Two electrons in a double well, in one dimension

Two electrons (ħ = m = 1) move in the continuum on the whole line, in the potential v(x) = −2/cosh²(x + 1) − 2/cosh²(x − 1). They have the softened Coulomb repulsion w(r) = 1/√(r² + 1). E is the lowest singlet, and E′ the lowest triplet.

Bounds, including those on v, orbital energies and Onsager's cost, are rounded outwards (lower ones down, upper ones up). Gaps and the percentage recovered come from the printed numbers.

Cutting the line at ±7 with Neumann conditions can only lower E, and v ≥ −0.001 outside. With one or two electrons out there, their repulsion dropped and the rest bounded as below, the energy is at least −1.696 − 0.001 = −1.697 or −2 × 0.001 = −0.002. So a lower bound for |x| < 7 holds on the whole line, up to −1.697.

Inside the cuts, orbitals 1 to 5 have energies of at least −1.696, −1.118, −0.261, 0.012, 0.064. Dropping w gives E ≥ −2 × 1.696 = −3.392.

Onsager: w is positive definite, so the two electrons with countercharges 1 and 1 at −1 and 1 have energy ≥ 0, self-terms included. In place of their repulsion, v gains w(|x + 1|) + w(|x − 1|), at a cost of ½(2 + 1² + 1²)w(0) + w(2) ≤ 2.448. The new levels inside the cuts give E ≥ −2 × 0.305 − 2.448 = −3.058, recovering 48% of w's effect (about 0.691).

A preliminary trial state gives E ≤ −2.7. Bazley's inequality w ≥ P[P(w + c)⁻¹P]⁻¹P − c holds for any projection P and shift c > 0. If P keeps the orbital products with energy under the cutoff −2.7 + c, all others stay at or above −2.7, and a finite matrix gives the bound. For the orbitals (1,1) alone, ⟨w⟩ ≈ 0.723 would become 1/0.7192 − 0.7 ≈ 0.690 at c = 0.7. The cutoff −2 keeps (1,1), (1,2) and (2,2), where 1/(w + 0.7) ≈ [[0.719, 0, −0.083], [0, 0.686, 0], [−0.083, 0, 0.791]]. From unrounded entries and orbital energies, H becomes [[−2.683, 0, 0.147], [0, −2.055, 0], [0.147, 0, −1.656]], which gives −2.704. The best trial state's main configurations in the first eight orbitals have these uncertified weights.
orbitals | energy | in that matrix's lowest state | in the best trial state (hard-wall orbitals)
(1,1) | −2 × 1.696 = −3.392 | 0.9806 | 0.9707
(2,2) | −2 × 1.118 = −2.236 | 0.0194 | 0.0202
(1,3) | −1.696 − 0.261 = −1.957 | left out | 0.0084
(1,5) | −1.696 + 0.064 = −1.632 | left out | 0.0003
all others | – | under 0.0005 | 0.0004

Rayleigh–Ritz with walls at ±7 gives upper bounds, and gaps are relative to w's effect, 0.691.
c | cutoff | Neumann states | lower | upper | gap | time
0.7 | −2 | 3 | −2.704 | −2.686 | 2.6% | 50 ms
1.5 | −1.2 | 9 | −2.7015 | −2.6993 | 0.32% | 50 ms
3 | 0.3 | 28 | −2.70090 | −2.70051 | 0.056% | 50 ms
10 | 7.3 | 146 | −2.7007908 | −2.7007836 | 0.0010% | 90 ms
Neumann cuts at ±2 give −2.950 inside and −2.659 outside, and walls there give −2.436. Neumann cuts at ±4 give −2.702 inside and −1.717 outside, and walls there give −2.700. Altogether −2.7007908 ≤ E ≤ −2.7007836.

The same method encloses the other state.
state | bound without w (inside the cuts) | main orbitals and weight | lower | upper | minus E
lowest triplet | −2.814 | (1,2), 99% | −2.3340252 | −2.3340169 | [0.3667584, 0.3667739]

Other repulsions give:
w | E | E′ − E
0.1/√(r² + 1) | [−3.31813, −3.31812] | [0.55471, 0.55473]
0.25/√(r² + 1) | [−3.21129, −3.21128] | [0.52101, 0.52103]
0.5/√(r² + 1) | [−3.03656, −3.03655] | [0.46678, 0.46681]
1.5/√(r² + 1) | [−2.38532, −2.38531] | [0.28003, 0.28006]